Order of two Bloch levels at Γ in a simple cubic lattice with space group Pm3̄

A particle in the infinite continuum has H = −∇² + V, with

V = 0.8 C₁ − 0.3 C₂
C₁ = cos 2x + cos 2y + cos 2z
C₂ = cos(2x + y) + cos(2x − y) + cyclic

Lengths are in units of a/2π and energies of (2πħ/a)²/2m, for a cube of side a. Reciprocal vectors G = (h, j, l) have integer entries, and |G|² = h² + j² + l².

At Bloch vector k = (0, 0, 0), sector A is even under (x, y, z) → (x, y, −z) and (x, −y, z), and odd under (−x, y, z). Sector B is even under (−x, −y, z) and (−z, −x, −y). Bound their lowest levels, E_A and E_B, and Δ = E_B − E_A. “+ cyclic” adds the two images, under x → y → z → x, of all the terms before it in its sum.

Bounds are rounded outwards (lower ones down, upper ones up), and each term in a sum's upper bound is rounded up. Percentages and bounds on Δ come from the printed numbers.

Term by term V ≥ −(0.8×3 + 0.3×6) = −4.2, and subdividing the cell proves V ≥ v = −2.56.

Sector A has symmetrized waves of kinetic energy 1, 2, 2, …, of which eight are needed.

function | kinetic energy t | mean square
f₁ = sin x | 1 | 1/2
f₂ = sin x cos y | 2 | 1/4
f₃ = sin x cos 2y | 5 | 1/4
f₄ = sin x cos 2z | 5 | 1/4
f₅ = sin x cos 2y cos z | 6 | 1/8
f₆ = sin 2x cos 2z | 8 | 1/4
f₇ = sin 3x | 9 | 1/2
f₈ = sin 3x cos y | 10 | 1/4

C₁f₁ = −(1/2) f₁ + f₃ + f₄ + (1/2) f₇
C₂f₁ = −f₂ + 2 f₅ + f₆ + f₈
Vf₁ = −0.4 f₁ + 0.3 f₂ + 0.8 f₃ + 0.8 f₄ − 0.6 f₅ − 0.3 f₆ + 0.4 f₇ − 0.3 f₈

So f₁ has energy θ = 1 − 0.4 = 0.6, and squared couplings (after normalization) w₂ = 0.3²/2 = 0.045, w₃ = 0.8²/2 = 0.32, w₄ = 0.8²/2 = 0.32, w₅ = 0.6²/4 = 0.09, w₆ = 0.3²/2 = 0.045, w₇ = 0.4² = 0.16 and w₈ = 0.3²/2 = 0.045. Orthogonal to f₁, H ≥ t + v ≥ 2 − 2.56 = −0.56. By the Schur complement, any E below −0.56 with Σ w/(t + v − E) ≤ θ − E is a lower bound. At E = −0.61 the sum is 0.045/0.05 + 0.64/3.05 + 0.09/4.05 + 0.045/6.05 + 0.16/7.05 + 0.045/8.05 ≤ 0.900 + 0.210 + 0.023 + 0.008 + 0.023 + 0.006 = 1.170, and θ − E = 1.21, so E_A ≥ −0.61. Temple's inequality gives nothing from f₁, since −0.56, the bound on the sector's second level, doesn't exceed θ. V averages −0.4 in f₃, so f₁ + u f₃ has energy (0.6 + 0.8 u + 2.3 u²)/(1 + 0.5 u²), and u = −0.2 gives E_A ≤ 0.53.

Sector B starts at t = 0, 1, 2, …, of which three are needed.

function | t | mean square
g₁ = 1 | 0 | 1
g₂ = cos 2x + cos 2y + cos 2z | 4 | 3/2
g₃ = cos(2x + y) + cos(2x − y) + cyclic | 5 | 3

C₁g₁ = g₂
C₂g₁ = g₃
Vg₁ = 0.8 g₂ − 0.3 g₃

Here θ = 0, and w₂ = 0.8²×(3/2) = 0.96 and w₃ = 0.3²×3 = 0.27. E must stay below 1 − 2.56 = −1.56. At E = −1.57 the sum is 0.96/3.01 + 0.27/4.01 ≤ 0.319 + 0.068 = 0.387, and θ − E = 1.57, so E_B ≥ −1.57. Temple fails, as −1.56 ≤ θ. V averages 0 in g₂, so g₁ + u g₂ has energy (2.4 u + 6 u²)/(1 + 1.5 u²), and u = −0.19 gives E_B ≤ −0.22.

So far −2.1 ≤ Δ ≤ 0.39, which leaves the order open. Now let P project on a sector's n functions of least kinetic energy, listed above or not. Ritz's upper bound ignores the rest. Schur's lower bound keeps the couplings to them, but lowers V to −2.56 among them. Aronszajn's lowers W = V + 2.56 ≥ 0 to WP(PWP)⁻¹PW, and also bounds the second level, which Temple's inequality needs.

sector | n | Ritz (upper) | Schur | Aronszajn | Temple | (upper − best lower)/splitting | time
A | 1 | 0.60 | −0.61 | −0.58 | no bound | 181% | 4 ms
A | 3 | 0.57 | 0.20 | 0.25 | no bound | 49% | 4 ms
A | 9 | 0.423 | 0.341 | 0.346 | 0.107 | 12% | 4 ms
A | 22 | 0.3720 | 0.3691 | 0.3693 | 0.3490 | 0.41% | 6 ms
A | 49 | 0.36982 | 0.36965 | 0.36965 | 0.36774 | 0.026% | 11 ms
A | 111 | 0.36967495 | 0.36967433 | 0.36967433 | 0.36966023 | 9.5×10⁻⁵% | 30 ms
B | 1 | 0.00 | −1.57 | −1.57 | no bound | 241% | 3 ms
B | 3 | 0.00 | −0.60 | −0.49 | −2.92 | 75% | 3 ms
B | 7 | −0.272 | −0.288 | −0.286 | −0.342 | 2.1% | 4 ms
B | 17 | −0.2818 | −0.2833 | −0.2833 | −0.2958 | 0.23% | 4 ms
B | 39 | −0.2830604 | −0.2830625 | −0.2830625 | −0.2831011 | 0.00032% | 9 ms

Hence −0.65273745 ≤ Δ ≤ −0.65273473, and B is lower. Among all the levels at this k (uncertified), E_A is shared by bands 2 to 4 and E_B is band 1.

First-order perturbation theory gives Δ = −0.6. Second order gives 0.6 − 0.045/1 − 0.64/4 − 0.09/5 − 0.045/7 − 0.16/8 − 0.045/9 ≈ 0.3456 for A, which is provably too low, by about 3.7% of |Δ|. For B it gives 0 − 0.96/4 − 0.27/5 ≈ −0.2940, which is provably too low, by about 1.7% of |Δ|.

Against E_A ≈ 0.3697, at n = 9 the Ritz value, 0.4221, is 0.0524 too high and the Schur bound, 0.3413, is 0.0284 too low. The omitted part of the state has mean kinetic energy 7.9 and mean potential −0.2 (uncertified), where the bound assumes −2.56. Giving every omitted function the least of their kinetic energies, 6, makes the Schur bound 0.2905, which multiplies its error by 2.8. Using the floor −4.2 instead makes the Schur bound 0.2871, which multiplies its error by 2.9.